A one-dimensional cluster A₂BC with contact forces

The real line holds two bosons A of mass 5, one particle B of mass 1 and one particle C of mass 3. H = Σpᵢ²/2mᵢ + Σgᵢⱼδ(xᵢ − xⱼ) over six pairs (ħ = 1), where g(AA) = −3, g(AB) = −1, g(AC) = −1 and g(BC) = 1. Is A₂BC stable, and where is the bottom E of its spectrum?

Decimal bounds, including those on the margin of stability, are rounded outwards (lower ones down, upper ones up). Percentages come from the printed bounds.

A pair of reduced mass μ has the cusp exp(−κ|x|), with κ = −μg: κ(AA) = 3 × 5/2 = 15/2, κ(AB) = 1 × 5/6 = 5/6, κ(AC) = 1 × 15/8 = 15/8 and κ(BC) = −1 × 3/4 = −3/4. So A₂ is bound at −½ × 15/2 × 3 = −45/4, AB is bound at −½ × 5/6 × 1 = −5/12 and AC is bound at −½ × 15/8 × 1 = −15/16.

Hall–Post: the internal kinetic energy is the sum of the pairs' relative ones with weights (mᵢ + mⱼ)/14, and each weight divides that pair's energy. Dropping the BC repulsion leaves E ≥ −(45/4)/(5/7) − 2 × (5/12)/(3/7) − 2 × (15/16)/(4/7) = −6041/288 ≥ −20.9757.

Barta: E is at least the least Hψ/ψ of any positive ψ. The product ψ of the six cusps cancels every δ, and decays in each gap at the rate a = Σκ of the pairs spanning it. With vᵢ = −∂ᵢ ln ψ/mᵢ, the six orderings up to reflection have
ordering | a | v | Hψ/ψ = −Σ½mv² | probability, rounded to sum to 1
AABC | 245/24, 65/12, 3 | −49/24, 23/24, 29/12, 1 | −12005/1152 − 2645/1152 − 841/288 − 3/2 = −9871/576 | 0.0754
AACB | 245/24, 65/12, 11/12 | −49/24, 23/24, 3/2, 11/12 | −12005/1152 − 2645/1152 − 27/8 − 121/288 = −9511/576 | 0.2467
ABAC | 245/24, 227/24, 3 | −49/24, 3/4, 31/24, 1 | −12005/1152 − 9/32 − 4805/1152 − 3/2 = −9431/576 | 0.0432
ABCA | 245/24, 227/24, 245/24 | −49/24, 3/4, −1/4, 49/24 | −12005/1152 − 9/32 − 3/32 − 12005/1152 = −12221/576 | 0.0127
ACAB | 245/24, 227/24, 11/12 | −49/24, 1/4, 41/24, 11/12 | −12005/1152 − 3/32 − 8405/1152 − 121/288 = −10501/576 | 0.1413
BAAC | 11/12, 227/24, 3 | −11/12, −41/24, 31/24, 1 | −121/288 − 8405/1152 − 4805/1152 − 3/2 = −7711/576 | 0.4807
The least value, in ABCA, proves E ≥ −12221/576 ≥ −21.2171. The probabilities go as 1/Πa, and averaging with their unrounded values gives E ≤ −15.3534.

The v need not be a gradient. Squaring ∂ᵢ + mᵢvᵢ proves E ≥ −max Σ½mv² whenever the separation speeds of two neighbours, before and after their exchange, add up to at least −2g: 6 for AA, 2 for AB, 2 for AC and −2 for BC. The optimum rounds to this, with v reversed and negated in mirror images.
ordering | v | Σ½mv²
AABC | −1.95, 1.05, 2.22, 0.77 | 15.61605
AACB | −1.99, 1.01, 1.37, 0.82 | 15.60205
ABAC | −1.98, 0.37, 1.2, 1.2 | 15.62945
ABCA | −1.74, 0.75, −0.25, 1.75 | 15.60025
ACAB | −1.84, −0.02, 1.62, 1.13 | 15.66405
BAAC | −1.43, −1.78, 1.22, 1.4 | 15.60445
In BAAC, for instance, BA has −0.35 + 2.35 = 2 with ABAC, AA has 2 × 3 = 6 and AC has 0.18 + 1.82 = 2 with BACA. Hence E ≥ −15.66405.

For an upper bound, let the rate in a gap depend freely on the two groups that it separates: a = 10 for A–ABC, 1.1 for B–A₂C, 3.7 for C–A₂B, 5.4 for A₂–BC and 9.8 for AB–AC.
ordering | probability | v | Σ½mv² | contacts Σga
AABC | 0.0835 | −2, 0.92, 1.7, 37/30 | 15.84 | −30 − 5.4 + 3.7 = −31.7
AACB | 0.2807 | −2, 0.92, 43/30, 1.1 | 15.80 | −30 − 5.4 + 1.1 = −34.3
ABAC | 0.0460 | −2, 0.2, 1.22, 37/30 | 16.02 | −10 − 9.8 − 3.7 = −23.5
ABCA | 0.0170 | −2, 0.2, −1/15, 2 | 20.03 | −10 + 9.8 − 10 = −10.2
ACAB | 0.1547 | −2, 1/15, 1.74, 1.1 | 18.18 | −10 − 9.8 − 1.1 = −20.9
BAAC | 0.4181 | −1.1, −1.74, 1.22, 37/30 | 14.18 | −1.1 − 29.4 − 3.7 = −34.2
The unrounded entries give E ≤ −15.4854, and sums of 3, 8 and 24 such functions, with identical particles told apart and then symmetrized, give −15.5105, −15.5303 and −15.5366 (1.2 s).

Against E ≤ −15.5366, relative gaps are 35% for Hall–Post, 37% for Barta and 0.51% for the unrounded v, whose bound is −15.6158 (20 ms). Dropping the BC repulsion lowers that to −16.544. Uncertified, the optimum's multipliers (and the trial state) give probability 0.354 (0.391) to BAAC, 0.304 (0.295) to AACB and 0.162 (0.157) to ACAB, the trial state's three likeliest orderings, while ⟨δ⟩ is 7.73 (7.72) for AA, 1.18 (1.14) for AB, 3.17 (3.19) for AC and 0.66 (0.76) for BC.

The same bound on the fragments gives thresholds of at least −14.8840 for B + A₂C, at least −12.8821 for C + A₂B, −45/4 for A₂ + BC, −65/48 for AB + AC and at least −1.0667 for A + ABC. So A₂BC is stable, by at least 0.6526, or about 4.2% of |E|.